How much frustration a ferromagnet on a bond-depleted body-centred cubic lattice survives, J = (−1, −1, J₃, −0.5)

Spins 1/2 sit on an infinite body-centred cubic lattice with 1/5 of its bonds removed. Its 3D cell has five sites (A1, A2, B1, B2, C), and B1(1,1,0) is B1 shifted by (1,1,0) cells. Each cell's 16 bonds form four symmetry classes:
class 1, J₁ = −1: A1–B1, A1–B1(1,1,0), A2–B2, A2–B2(1,−1,0) (making chains)
class 2, J₂ = −1: A1–A2, A1–A2(−1,0,0), A1–A2(0,1,0), A1–A2(−1,1,0) (making sheets)
class 3, J₃ > 0: A1–B1(1,0,0), A1–B1(0,1,0), A2–B2(1,0,0), A2–B2(0,−1,0) (making chains)
class 4, J₄ = −0.5: B1–C, B1–C(1,1,0), B2–C(1,0,1), B2–C(0,1,1) (making sheets)
H = Σ J Sᵢ·Sⱼ counts each bond once, with ħ = 1. Bound J₃*, the largest J₃ at which the fully polarized state is a ground state.

Bounds are rounded outwards (lower ones down, upper ones up), and a tiny safety margin can shift even round values. Gaps and percentages come from the printed bounds.

Let p₁, p₂, p₃, p₄ average the singlet projector Π = 1/4 − S·S by class. A cell's energy exceeds the polarized state's by 4p₁ + 4p₂ − 4J₃p₃ + 2p₄. Three spins obey aΠ₁₂ + bΠ₂₃ ≥ Π₁₃/(1/a + 1/b) for a, b > 0, like conductances in series. The path A1–A2(0,1,0)–A1(1,0,0)–B1(1,0,0) spans a class-3 bond. Sharing each ferromagnetic coupling among that path's symmetry copies gives 1 to its one class-1 bond and 1/2 to each of its two class-2 bonds. So J₃* ≥ 1/(1 + 2 × 2) = 1/5.

To test a magnon, tilt the spins by small angles proportional to u = −1, 1, −2, 2, −2 on A1, A2, B1, B2, C, changing sign with each step along the first or second axis. A bond's Π is then proportional to (Δu)², and by class Σ(Δu)² is 4 × 1² = 4, 2 × 2² = 8, 4 × 3² = 36 and 0. So J₃* ≤ (4 + 8)/36 = 1/3 < 0.334.

Each of these optimized states lies below the polarized one for J₃ over its entry, by interval arithmetic.
state | J₃* ≤
ten unentangled spins, repeated by (1,1,0) (1,0,−1) (1,−1,0), with p₃ = 0.14 | 0.357
one 16-site and four 1-site clusters, repeated by (2,2,0) (1,−1,0) (0,1,−1), with p₃ = 0.19 | 0.357
one 16-site and four 1-site clusters joined by four 4-site gates, repeated by (2,2,0) (1,−1,0) (0,1,−1), with p₃ = 0.21 | 0.357
A search for compact bound states of two, three or four magnons found none that beats one magnon.

Spread the coefficients of 4p₁ + 4p₂ − 4J₃p₃ + 2p₄ over a cluster to make an operator W, perhaps with added terms whose weights cancel over equivalent places. If W ≥ 0, then summing its symmetry copies shows that no state lies below the polarized one, so J₃* ≥ J₃. Here are six of 45 clusters tried with tuned weights, each the best trade-off of bound and simplicity in its size range, except V, picked as a weaker contrast:
I, a square with one of its 20 neighbours: A1, A2, A1(0,−1,0), B1, C(1,1,0)
II, a square with four of its 18 neighbours: A1, B1, A1(−1,0,0), B1(0,1,0), A2(−1,0,0), A2(−1,1,0), C(0,1,0), C(1,1,0)
III, a class-1 bond with eight of its twelve neighbours and one further site: A1, B1, A2(−1,0,0), C(1,1,0), A1(−1,0,0), A1(0,−1,0), B1(1,0,0), B1(0,1,0), A2, A2(−1,1,0), B2
IV, a class-2 bond with ten of its 14 neighbours and one further site: A1, A2, B1(1,0,0), B2, A1(1,0,0), A1(0,−1,0), A2(−1,0,0), A2(0,1,0), B1, B1(1,1,0), B2(1,0,0), B2(0,−1,0), C(1,1,0)
V, B1 with its six neighbours and six further sites: B1, A1(−1,0,0), A1(0,−1,0), A1, A1(−1,−1,0), C, C(1,1,0), B1(1,1,0), B1(−1,−1,0), A2, A2(−2,0,0), A2(−1,1,0), A2(−1,−1,0)
VI, A1 with its eight neighbours and six further sites: A1, A2(−1,0,0), A2(0,1,0), B2, B1, B1(1,1,0), C(1,1,0), A2, A2(−1,1,0), B1(1,0,0), B1(0,1,0), A1(1,0,0), A1(−1,0,0), A1(0,1,0), A1(0,−1,0)
The table has the best J₃ at which a search by Newton's method certified each, to 0.001, with the number of free weights in brackets.
cluster | sites | equal weights | tuned weights | added pair terms | added four-site terms | gap relative to 0.334 | seconds
I | 5 | 0.199 | 0.199 (1) | none free | none free | 40% | 0.1
II | 8 | 0.199 | 0.199 (1) | 0.276 (2) | 0.276 (3) | 17% | 0.4
III | 11 | 0.201 | 0.307 (7) | 0.312 (13) | 0.316 (62) | 5.4% | 20
IV | 13 | 0.245 | 0.314 (9) | 0.315 (20) | not run | 5.7% | 5
V | 13 | 0.176 | 0.199 (3) | 0.199 (7) | not run | 40% | 2
VI | 15 | 0.199 | 0.316 (7) | 0.321 (16) | not run | 3.9% | 24

At J₃ = 0.31, number the sites of IV from 1 to 13 and share out these weights evenly:
Π, class 1, total 4: 1 over 1–9, 1–10; 1 over 2–4; 1 over 3–5, 3–6; 1 over 7–12, 8–11
Π, class 2, total 4: 1 over 1–2; 1 over 1–7, 1–8; 1 over 2–5, 2–6; 1 over 5–8, 6–7
Π, class 3, total −1.24: −0.3 over 1–3; −0.3 over 2–11, 2–12; −0.3 over 4–7, 4–8; −0.34 over 5–10, 6–9
Π, class 4, total 2: 2 over 9–13, 10–13
Interval Cholesky factorization proves W ≥ 0.0046 outside the polarized multiplet, where it vanishes, so J₃* ≥ 0.31. The table's 0.314 comes from a separate certificate at that J₃, with the weights tuned to seven decimals.

The best lower bound is the table's entry for VI with added pair terms, whose certificate isn't printed. So 0.321 ≤ J₃* ≤ 0.334. Cluster VI closes 90% of the distance from 0.2 to 0.334. No state tried beats the single magnon's 0.334, but the bounds leave room for one.